Lower bounds from smaller clusters, for a biexciton with hole masses 5 and 1.5 and electron masses 5 and 1

Four point charges move in continuous three-dimensional space, with H = Σ pᵢ²/2mᵢ + Σᵢ<ⱼ qᵢqⱼ/rᵢⱼ and ħ = 1. Particles 1 to 4 have charges +1, −1, +1, −1 and masses 5, 5, 1.5, 1. E is the bottom of the spectrum, at zero total momentum. Labels such as 12 name groups of particles. Bound E by splitting H.

Bounds are rounded outwards (lower ones down, upper ones up), with the hydrogen molecules' inverse masses rounded down. Gaps, and percentages of them, come from the printed numbers.

If H is split into pieces, E is at least the sum of their ground energies. An attraction −g/r with kinetic energy νk²/2, where the momentum k is conjugate to the separation, has the ground energy −g²/(2ν). An isolated pair has ν = 1/mᵢ + 1/mⱼ:
attracting pairs | g | ν | energy alone
12 | 1 | 0.4 | −1.25
14 | 1 | 1.2 | −5/12
23 | 1 | 13/15 | −15/26
34 | 1 | 5/3 | −0.3

Drop the repulsions (13, 24) and divide each particle's kinetic energy equally among its attractions. Rounded down, the pairs get ν₁₂ = 0.2; ν₁₄ = 0.6; ν₂₃ = 13/30; ν₃₄ = 5/6, so E ≥ −½[1/0.2 + 1/0.6 + 1/(13/30) + 1/(5/6)] ≥ −5.0872. Better, particle 1 gives all to 12; 2 gives all to 12; 3 gives 0.83 to 23 and 0.17 to 34; 4 gives 0.56 to 14 and 0.44 to 34. Then ν₁₂ = 0.4; ν₁₄ = 0.56; ν₂₃ = ν₃₄ = 0.5533, and E ≥ −½[1/0.4 + 1/0.56 + 2 × 1/0.5533] ≥ −3.9502.

At zero total momentum p₁ can be eliminated, and any combination Σcₙpₙ with cⱼ − cᵢ = 1 (and c₁ = 0) is conjugate to the separation of i and j. A semidefinite program picks
k₁₂ = p₂ + 0.626p₃ + 0.419p₄, ν₁₂ = 0.381
k₁₄ = 0.097p₂ + 0.246p₃ + p₄, ν₁₄ = 0.792
k₂₃ = −0.121p₂ + 0.879p₃ + 0.208p₄, ν₂₃ = 0.669
k₃₄ = −0.037p₂ − 0.411p₃ + 0.589p₄, ν₃₄ = 0.897
To three decimals, Σνk² is 0.399p₂² + 0.866p₃² + 1.199p₄² + 0.4p₂·p₃ + 0.4p₂·p₄ + 0.4p₃·p₄, and twice the kinetic energy is 0.4p₂² + 0.867p₃² + 1.2p₄² + 0.4p₂·p₃ + 0.4p₂·p₄ + 0.4p₃·p₄. Unrounded, the latter minus the former is positive semidefinite. So E ≥ −½[1/0.381 + 1/0.792 + 1/0.669 + 1/0.897] ≥ −3.2485.

A triple can also keep part of a repulsion. Each takes a positive part of the kinetic form, which fixes its three ν (rounded here, with their shares of the isolated values; the rest of each is spent in triples that lack that pair). Its energy is at least inf (hφ)/φ for its Hamiltonian h and any φ > 0 (Barta). Here log φ is a polynomial of 255 terms in compactified distances, and Bernstein expansions verify the infimum. With optimized shares:
124: potential −0.47/r₁₂ − 0.79/r₁₄ + 0.77/r₂₄, with ν₁₂ = 0.1878 (47%), ν₁₄ = 0.5273 (44%), ν₂₄ = 0.1758 (15%). Its pair 14 alone would have −0.5918, and the triple is above −0.59638.
123: potential −0.53/r₁₂ − 0.8/r₂₃ + 0.78/r₁₃, with ν₁₂ = 0.2115 (53%), ν₂₃ = 0.4784 (55%), ν₁₃ = 0.1856 (21%). Its pair 23 alone would have −0.6689, and the triple is above −0.67500.
234: potential −0.2/r₂₃ − 0.49/r₃₄ + 0.23/r₂₄, with ν₂₃ = 0.3004 (35%), ν₃₄ = 0.7547 (45%), ν₂₄ = 0.1462 (12%). Its pair 34 alone would have −0.1591, and the triple is above −0.16032.
134: potential −0.21/r₁₄ − 0.51/r₃₄ + 0.22/r₁₃, with ν₁₄ = 0.4651 (39%), ν₃₄ = 0.8303 (50%), ν₁₃ = 0.0598 (6.9%). Its pair 34 alone would have −0.1566, and the triple is above −0.16034.
So E ≥ −0.59638 − 0.67500 − 0.16032 − 0.16034 ≥ −1.5921.

Alternatively, keep all six forces. At each distance R of its nuclei, a hydrogen molecule's electrons lie above the clamped curve W(R), which includes 1/R and is bounded below separately. Let −ε(s) be the resulting lower bound on the nuclear motion sk²/2 + W, so that ε(0) = 1.1746. Let 2 and 4 play the molecule's electrons, with an inverse mass of at least a = 0.2, and keep only the relative motion of 1 and 3, whose inverse masses, rounded down, add up to ν = 0.8666. Scaling gives s = ν/a ≥ 4.3, and E ≥ −ε/a = −1.0118/0.2 ≥ −5.0590. Better, give a share θ of the whole potential to this molecule, with a = 0.2, and the rest to a second, of opposite charges, in which 1 and 3 play the electrons, with inverse mass b = 0.2. What is left lets the nuclei vibrate with s = (0.8666 − 2b)/a ≥ 2.3 and (1.2 − 2a)/b ≥ 4. So E ≥ −1.0118θ²/a − 1.0118(1 − θ)²/b, whose maximum, near θ = 0.500, is at least −2.5295. The value ε = 1.0118 isn't set by the well, but is all that is proved about W beyond R = 170.

From above, the separately calculated fragments 12 + 34 give E ≤ −1.5500, which 200 correlated Gaussians don't improve. Relative to that energy:
pieces | E ≥ | gap | seconds
pairs, equal shares | −5.0872 | 228% | –
pairs, tuned shares | −3.9502 | 155% | –
pairs, mixed momenta | −3.2485 | 110% | 0.03
triples | −1.5921 | 2.7% | 120
one hydrogen molecule | −5.0590 | 226% | –
two hydrogen molecules | −2.5295 | 63% | –
Thus −1.5921 ≤ E ≤ −1.5500, from the row for triples. Triples close 98% of the gap that pairs leave.

The rest is uncertified. The triples' own trial energies add up to −1.5794, so up to about 30% of their gap comes from bounding them, and the rest from the splitting. With the repulsions dropped, the best triples would give about −3.18. The last column is the loss, relative to |E|, of the best splitting without that triple and its copies.
triple | loss without it
124 | 20%
123 | 28%
234 | 5.1%
134 | 5.1%